The hyperfine ground state of an organic radical with 27 nuclei

A spin 1/2, S₁, has H = Σ A S₁·I (model values, MHz) with 1 × ³¹P (I = 1/2, A = 60), 9 × ¹⁹F (I = 1/2, A = 24), 2 × ¹⁹F (I = 1/2, A = 12), 2 × ¹H (I = 1/2, A = 10), 3 × ²H (I = 1, A = 5), 2 × ²H (I = 1, A = 4), 6 × ¹⁹F (I = 1/2, A = 1) and 2 × ¹H (I = 1/2, A = −2). Bound the lowest energy E₀.

Bounds are rounded outwards (lower ones down, upper ones up), term by term in the sums for δ and for the coupled state. Errors come from the printed bounds.

E₀ is at least the sum of the minima of H's parts, and for spins a ≤ b a dot product lies between −a(b+1) and ab. Nucleus by nucleus, E₀ ≥ −60×(1/2)×(1/2 + 1) − 9×24×(1/2)×(1/2 + 1) − 2×12×(1/2)×(1/2 + 1) − 2×10×(1/2)×(1/2 + 1) − 3×5×(1/2)×(1 + 1) − 2×4×(1/2)×(1 + 1) − 6×1×(1/2)×(1/2 + 1) − 2×2×(1/2)×(1/2) = −268.5.

Call the groups' total spins S₂ to S₉. A star of bonds has no sign problem, so by Perron–Frobenius the ground state has each at its largest size, K = 1/2 for S₂, 9×1/2 = 9/2 for S₃, 2×1/2 = 1 for S₄, 2×1/2 = 1 for S₅, 3×1 = 3 for S₆, 2×1 = 2 for S₇, 6×1/2 = 3 for S₈ and 2×1/2 = 1 for S₉. Lieb–Mattis gives its total spin, S = |1/2 + 9/2 + 1 + 1 + 3 + 2 + 3 − 1 − 1/2| = 27/2. The collinear state gives E₀ ≤ −(1/2)×(60×1/2 + 24×9/2 + 12×1 + 10×1 + 5×3 + 4×2 + 1×3 + 2×1) = −94, and group by group E₀ ≥ −60×(1/2)×(1/2 + 1) − 24×(1/2)×(9/2 + 1) − 12×(1/2)×(1 + 1) − 10×(1/2)×(1 + 1) − 5×(1/2)×(3 + 1) − 4×(1/2)×(2 + 1) − 1×(1/2)×(3 + 1) − 2×(1/2)×1 = −152.

Slice the couplings into nested layers, each with one coupling to a sum of spins S(…):
  36 S₁·S₂ ≥ −36×(1/2)×(1/2 + 1) = −27
  12 S₁·S(2,3) ≥ −12×(1/2)×(5 + 1) = −36
  2 S₁·S(2,3,4) ≥ −2×(1/2)×(6 + 1) = −7
  5 S₁·S(2,3,4,5) ≥ −5×(1/2)×(7 + 1) = −20
  S₁·S(2…6) ≥ −1×(1/2)×(10 + 1) = −5.5
  3 S₁·S(2…7) ≥ −3×(1/2)×(12 + 1) = −19.5
  S₁·S(2…8) ≥ −1×(1/2)×(15 + 1) = −8
  −2 S₁·S₉ ≥ −2×(1/2)×1 = −1
So E₀ ≥ −124.

The negative couplings give at least −1, and the positive ones can be treated better. For spin 1/2 and A > 0 the ground state has every group up and the central spin down, mixed with single flip-flops. Its energy is −ΣAK/2 − δ, where the secular equation reads δ = Σ A²K/(2ΣAK + 2δ − A). Here 2ΣAK = 372 and A²K = 60²×1/2 = 1800, 24²×9/2 = 2592, 12²×1 = 144, 10²×1 = 100, 5²×3 = 75, 4²×2 = 32, 1²×3 = 3. The right side falls with δ, so upper and lower bounds alternate, starting from half the largest A:
  δ ≤ 30 gives δ ≥ 1800/372 + 2592/408 + 144/420 + 100/422 + 75/427 + 32/428 + 3/431 ≥ 4.83 + 6.35 + 0.34 + 0.23 + 0.17 + 0.07 + 0.006 = 11.996
  δ ≥ 11.996 gives δ ≤ 1800/335.992 + 2592/371.992 + 144/383.992 + 100/385.992 + 75/390.992 + 32/391.992 + 3/394.992 ≤ 5.36 + 6.97 + 0.38 + 0.26 + 0.2 + 0.09 + 0.008 = 13.268
  δ ≤ 13.268 gives δ ≥ 1800/338.536 + 2592/374.536 + 144/386.536 + 100/388.536 + 75/393.536 + 32/394.536 + 3/397.536 ≥ 5.317 + 6.92 + 0.372 + 0.257 + 0.19 + 0.081 + 0.007 = 13.144
  δ ≥ 13.144 gives δ ≤ 1800/338.288 + 2592/374.288 + 144/386.288 + 100/388.288 + 75/393.288 + 32/394.288 + 3/397.288 ≤ 5.321 + 6.926 + 0.373 + 0.258 + 0.191 + 0.082 + 0.008 = 13.159
So E₀ ≥ −1 − (372/4 + 13.159) = −107.159.

From above, couple spins of sizes a and b to c (a ⊗ b → c), step by step. In a coupled state Sᵢ acts as gᵢS(X) (projection theorem), with g = 1 at first. Joining X to Y adds the energy G times the product S(X)·S(Y), where G = Σ A gᵢgⱼ over the bonds between them:
  Align S(2,3,4) to 6: g = 1/12 for spin 1/2, 1/6 for spin 1 and 3/4 for spin 9/2.
  Align S(5,6,7) to 6: g = 1/6 for spin 1, 1/3 for spin 2 and 1/2 for spin 3.
  S₁ with S(2,3,4), 1/2 ⊗ 6 → 11/2: product (35.75 − 0.75 − 42)/2 = −3.5, G = 60×(1/12) + 24×(3/4) + 12×(1/6) = 25, energy −87.5; g scales by (0.75 − 3.5)/35.75 = −1/13 and 14/13.
  S(1,2,3,4) with S(5,6,7), 11/2 ⊗ 6 → 23/2: product (143.75 − 35.75 − 42)/2 = 33, G = 10×(−1/13)×(1/6) + 5×(−1/13)×(1/2) + 4×(−1/13)×(1/3) = −11/26, energy −363/26; g scales by (35.75 + 33)/143.75 = 11/23 and 12/23.
  S(1…7) with S₉, 23/2 ⊗ 1 → 21/2: product (120.75 − 143.75 − 2)/2 = −12.5, G = −2×(−11/299) = 22/299, energy −275/299; g scales by (143.75 − 12.5)/120.75 = 25/23 and −2/23.
  S(1…7,9) with S₈, 21/2 ⊗ 3 → 27/2: product (195.75 − 120.75 − 12)/2 = 31.5, G = 1×(−275/6877) = −275/6877, energy < −1.259.
So E₀ ≤ −87.5 − 363/26 − 275/299 − 1.259 < −103.64, with S = 27/2.

Diagonalizing 144 states certifies −107.093 ≤ E₀ ≤ −107.092 MHz. Measured from the upper end, and relative to the 13.092 that it gains below the collinear state, the errors are 1233% for nuclei, 343% for groups, 129% for layers, 0.51% for δ and 26% for the coupled state. At total Sᶻ = 27/2, ⟨Sᶻ⟩ ≈ −0.429 for S₁, 0.467 for S₂, 4.430 for S₃, 0.991 for S₄, 0.992 for S₅, 2.985 for S₆, 1.991 for S₇, 2.997 for S₈ and −0.925 for S₉, which add up to it apart from rounding.